Casimir bounds for Fe₈ as a sulfide-bridged trigonal prism with both ends capped

Sites 1, 8 are Fe²⁺ (s = 2); sites 2…7 are Fe³⁺ (s = 5/2). H = Σ J Sᵢ·Sⱼ over 15 bonds (model values, cm⁻¹):
J = 300 on 2–3, 2–4, 3–4, 5–6, 5–7, 6–7
J = 200 on 1–2, 1–3, 1–4, 2–5, 3–6, 4–7, 5–8, 6–8, 7–8
Bound E₀, the lowest of its 1,166,400 energies, by splitting H into solvable pieces.

Bounds are rounded outwards (lower ones down, upper ones up). Gaps, the slack and its shares come from the printed numbers.

If H is a sum of pieces, E₀ is at least the sum of their lowest eigenvalues. S(A) sums the spins on the sites A, so S(A)² = Σ s(s+1) + 2Σ Sᵢ·Sⱼ. Two such spins of sizes a and b, coupled to c (written a ⊗ b → c), have S(A)·S(B) = [c(c+1) − a(a+1) − b(b+1)]/2. Images are under the 12 symmetries generated by (3 4)(6 7), (2 3)(5 6) and (1 8)(2 5)(3 6)(4 7).

Minimizing each bond, E₀ ≥ −6×200×2×(5/2 + 1) − 6×300×(5/2)×(5/2 + 1) − 3×200×(5/2)×(5/2 + 1) = −29400. That would need S₂·S(1,3,4,5) = −7 − 3×8.75 = −33.25, below its minimum −26.25.

A star is a site with some of its neighbours. A linear program shares the couplings among stars:
  100 S₂·S(1,3,4,5) ≥ −100×(5/2)×(19/2 + 1) = −2625 [6 images]
  50 S₁·S(2,3,4) ≥ −50×2×(15/2 + 1) = −850; likewise S₈·S(5,6,7)
  50 S₂·S(1,3,4) ≥ −50×(5/2)×(7 + 1) = −1000; likewise S₃·S(1,2,4), S₄·S(1,2,3), S₅·S(6,7,8), S₆·S(5,7,8) and S₇·S(5,6,8)
Pairs in several pieces get their full J: 100 + 2×50 = 200 on 1–2; 2×100 + 2×50 = 300 on 2–3; 2×100 = 200 on 2–5 (and pairs equivalent by symmetry). So E₀ ≥ −6×2625 − 2×850 − 6×1000 = −23450. No weights do better: ⟨Sᵢ·Sⱼ⟩ = −17/3 on 1–2, 1–3, 1–4, 5–8, 6–8, 7–8; −43/6 on 2–3, 2–4, 3–4, 5–6, 5–7, 6–7; −6.25 on 2–5, 3–6, 4–7 obeys all such inequalities at this energy. But it makes S(1,2,3,4)² = 32.25 + 2×(−3×17/3 − 3×43/6) = −44.75, below its minimum 0.75.

Adding triangles and tetrahedra:
  100 S(1,2,3,4)² ≥ 100×(1/2)×(3/2) = 75; likewise S(5,6,7,8)²
  50 S(2,3,4)² ≥ 50×(1/2)×(3/2) = 37.5; likewise S(5,6,7)²
  200 S₂·S₅ ≥ −200×(5/2)×(5/2 + 1) = −1750; likewise S₃·S₆ and S₄·S₇
Pairs in several pieces get their full J: 200 + 100 = 300 on 2–3 (and pairs equivalent by symmetry). Subtract the squares' s(s+1) terms, 200×6 + 900×8.75 = 9075. So E₀ ≥ 2×75 + 2×37.5 − 3×1750 − 9075 = −14100. Bicliques such as S(1,2)·S(3,4) gain nothing.

S(A)², S(B)² and S(A)·S(B) commute, so mixed pieces are solvable too, bonded or not:
  100 S₂·S(1,3,4,5) + 20 S(1,3,4,5)² is least at 5/2 ⊗ 11/2 → 3: 100×(−16.25) + 20×35.75 = −910 [6 images]
  −24 S₁·S(5,6,7) + 15 S(5,6,7)² is least at 2 ⊗ 3/2 → 7/2: −24×3 + 15×3.75 = −15.75 [2 images]
  −16 S₂·S(6,7,8) + 5 S(6,7,8)² is least at 5/2 ⊗ 4 → 13/2: −16×10 + 5×20 = −60 [6 images]
  −24 S₂·S(6,7) + 10 S(6,7)² is least at 5/2 ⊗ 3 → 11/2: −24×7.5 + 10×12 = −60 [6 images]
Pairs in several pieces get their full J: 100 + 2×40 + 2×10 = 200 on 1–2; 40 − 16 − 24 = 0 on 1–5; 2×100 + 40 + 30 + 20 + 10 = 300 on 2–3; 2×100 = 200 on 2–5; 2×40 − 2×16 − 2×24 = 0 on 2–6 (and pairs equivalent by symmetry). Subtract the squares' s(s+1) terms, 630×8.75 + 150×6 = 6412.5. So E₀ ≥ −6×910 − 2×15.75 − 6×60 − 6×60 − 6412.5 = −12624.

Any state's mean energy bounds E₀ from above. A collinear state with 3, 4, 5, 8 down frustrates 1–2, 3–4, 5–8, 6–7 and gives −4×1875 − 3×1250 − 4×1000 + 2×1000 + 2×1875 = −9500. In a coupled state Sᵢ acts as gᵢS(A) (projection theorem), with g = 1 at first. Joining A to B adds the energy K times the product S(A)·S(B), where K = Σ J gᵢgⱼ over the bonds between them:
  Align S(1,6) to 9/2: g = 4/9 for s = 2 and 5/9 for s = 5/2.
  Align S(2,7) to 5: g = 1/2.
  Align S(3,8) to 9/2: g = 4/9 for s = 2 and 5/9 for s = 5/2.
  Align S(4,5) to 5: g = 1/2.
  S(2,7) with S(4,5), 5 ⊗ 5 → 0: product (0 − 30 − 30)/2 = −30, K = 2×300×(1/2)×(1/2) + 2×200×(1/2)×(1/2) = 250, energy −7500.
  S(1,6) with S(3,8), 9/2 ⊗ 9/2 → 0: product (0 − 24.75 − 24.75)/2 = −24.75, K = 2×200×(4/9)×(5/9) + 200×(5/9)×(5/9) = 13000/81, energy −35750/9.
So E₀ ≤ −7500 − 35750/9 = −103250/9, with S = 0.

method | certified E₀ | relative gap to −12052
15 bonds | ≥ −29400 | 144%
+ 74 stars | ≥ −23450 | 95%
+ 10 triangles and tetrahedra | ≥ −14100 | 17%
+ 9 bicliques | ≥ −14100 | 17%
20 pieces as above | ≥ −12624 | 4.7%
SDP, ⟨O†O⟩ ≥ 0 for O linear in the spins (6 moments, <0.1 s) | ≥ −13926 | 16%
SDP, O quadratic (59 moments, <0.1 s) | ≥ −12362 | 2.6%
collinear | ≤ −9500 | 21%
coupled | ≤ −11472 | 4.8%
matrix-product state (80 multiplets kept, S = 1, 4 s) | ≤ −12052 | 0

Uncertified ⟨Sᵢ·Sⱼ⟩, averaged over images, in the matrix-product state (coupled state in brackets): −1.29 (−2.04) on 1–2, −3.41 (−2.50) on 2–3, −7.30 (−7.55) on 2–5. The last split's slack, −12052 + 12624 = 572, divides among its pieces by how far their means in that state (from unrounded correlations) exceed their minima:
piece | mean | minimum | share with images
100 S₂·S(1,3,4,5) + 20 S(1,3,4,5)² | −868 | −910 | 44%
−24 S₂·S(6,7) + 10 S(6,7)² | −26.4 | −60 | 35%
−16 S₂·S(6,7,8) + 5 S(6,7,8)² | −48.6 | −60 | 12%
−24 S₁·S(5,6,7) + 15 S(5,6,7)² | 9 | −15.75 | 9%